A four-state model of the electric field gradient at N in HNP⁺, bounded by hand

HNP⁺ is linear, in the order H–N–P along z. It has N–H = 1.02 Å and N–P = 1.47 Å. Take the Coulomb Hamiltonian Ĥ of 8 electrons (14 more are frozen) in 8 orbitals: 6σ² 7σ² 2π⁴ of Hartree–Fock (RHF) in cc-pVDZ, and the 4 virtual combinations closest to the STO-3G space. A is the electric field gradient at N, Σq(3z² − r²)/r⁵ over all other charges q, about that nucleus (in a.u.).

Keep only the RHF determinant Φ and the normalized parts 2π² → 3π² of ĤΦ, 2π → 3π of AΦ and 6σ 2π → 3π 9σ of ĤΦ. In that order, rounding defines a finite model. With rows separated by semicolons, the energy above Φ's, in 0.01 Eh, is
H = [0, 25, 0, 15; 25, 107, −18, 17; 0, −18, 61, −4; 15, 17, −4, 180],
and A = −0.09 + 0.1B, with
B = [0, 0, 13, 0; 0, −1, 15, 0; 13, 15, −1, −21; 0, 0, −21, −17].
Enclose ⟨B⟩ in the lowest eigenvector ψ of H, whose eigenvalue is E₀. Bounds are rounded outwards.

The bounds on s² and 2sΔ, and the second proof's energy U, are rounded up before they are used. Widths and the percentage come from the printed numbers.

Without its first row and column, H has Gershgorin discs that start at 107 − 18 − 17 = 72, 61 − 18 − 4 = 39 and 180 − 17 − 4 = 159. By interlacing, its second eigenvalue is at least β = 39. The discs of B give −50 ≤ B ≤ 48. A trial vector with mean energy U and variance σ² is within an angle of ψ whose sine s obeys s² ≤ σ²/(σ² + (β − U)²). If B has mean b and variance Δ² in it, splitting ψ along and across it gives b − 2sΔ − s²(b + 50) ≤ ⟨B⟩ ≤ b + 2sΔ + s²(48 − b).

Φ itself has U = b = 0, σ² = 25² + 15² = 850 and Δ² = 13² = 169. So s² ≤ 850/(850 + 39²) ≈ 0.359, 2sΔ ≤ 15.6, and ⟨B⟩ lies in [−34, 33].

First-order perturbation theory gives (1, −25/107, 0/61, −15/180), and 20 times that rounds to v = (20, −5, 0, −2). Then v·v = 429, Hv = (−155, −69, 98, −145) and Bv = (0, 5, 227, 34), so U = −2465/429 ≈ −5.7459, σ² = 59415/429 − U² ≈ 105.48, b = −93/429 ≈ −0.217 and Δ² = 52710/429 − b² ≈ 122.8. So s² ≤ 105.48/(105.48 + 44.746²) ≈ 0.0501, 2sΔ ≤ 4.97, and ⟨B⟩ lies in [−8, 8].

Correcting each entry but the first by its residual over H_ii − U gives (20, −5 + 97.7/112.7, −98/66.7, −2 + 156.5/185.7), and 5 times that rounds to v = (100, −21, −7, −6). Then v·v = 10526, Hv = (−615, 277, −25, 91) and Bv = (−91, −84, 1118, 249), so U = −67688/10526 ≈ −6.43055, σ² = 463860/10526 − U² ≈ 2.7160, b = −16656/10526 ≈ −1.582 and Δ² = 1327262/10526 − b² ≈ 123.6. So s² ≤ 2.7160/(2.7160 + 45.431²) ≈ 0.00132, 2sΔ ≤ 0.808, and ⟨B⟩ lies in [−2.5, −0.7].

A second proof needs no gap. If H + λB − L is positive, its mean in ψ gives λ⟨B⟩ ≥ L − E₀ ≥ L − U, with U = −6.43 from the last v. Each L is just under the lowest eigenvalue of H + λB, found numerically, at the best of 12 round λ of each sign. For λ = 0.1 and L = −6.611 that matrix is [6.611, 25, 1.3, 15; 25, 113.511, −16.5, 17; 1.3, −16.5, 67.511, −6.1; 15, 17, −6.1, 184.911]. Eliminating from the last row up, exactly but shown rounded, leaves [5.3942, 23.621, 1.7948; 23.621, 111.9481, −15.9392; 1.7948, −15.9392, 67.3098], then [5.3463, 24.046; 24.046, 108.1736], and finally 5.3463 − 24.046²/108.1736 ≈ 0.001. All pivots are positive, so ⟨B⟩ ≥ (−6.611 + 6.43)/0.1 = −1.81.

For λ = −0.1 and L = −6.328 that matrix is [6.328, 25, −1.3, 15; 25, 113.428, −19.5, 17; −1.3, −19.5, 67.428, −1.9; 15, 17, −1.9, 188.028]. Eliminating from the last row up, exactly but shown rounded, leaves [5.1314, 23.6438, −1.1484; 23.6438, 111.891, −19.3282; −1.1484, −19.3282, 67.4088], then [5.1118, 23.3145; 23.3145, 106.349], and finally 5.1118 − 23.3145²/106.349 ≈ 0.0006. All pivots are positive, so ⟨B⟩ ≤ (−6.328 + 6.43)/(−0.1) = −1.02.

The second proof's interval is 2.3 times narrower than the first proof's best. Together they put ⟨B⟩ in [−1.81, −1.02], and this model's ⟨A⟩ in [−0.271, −0.192] a.u. Diagonalization (uncertified) gives E₀ = −6.451, a second eigenvalue of 55.7 against β = 39, and ⟨B⟩ = −1.413, of whose size the width is 56%. With all ¹A₁ states of these orbitals, ⟨A⟩ would be −0.20; the bounds cover neither the truncation nor the rounding.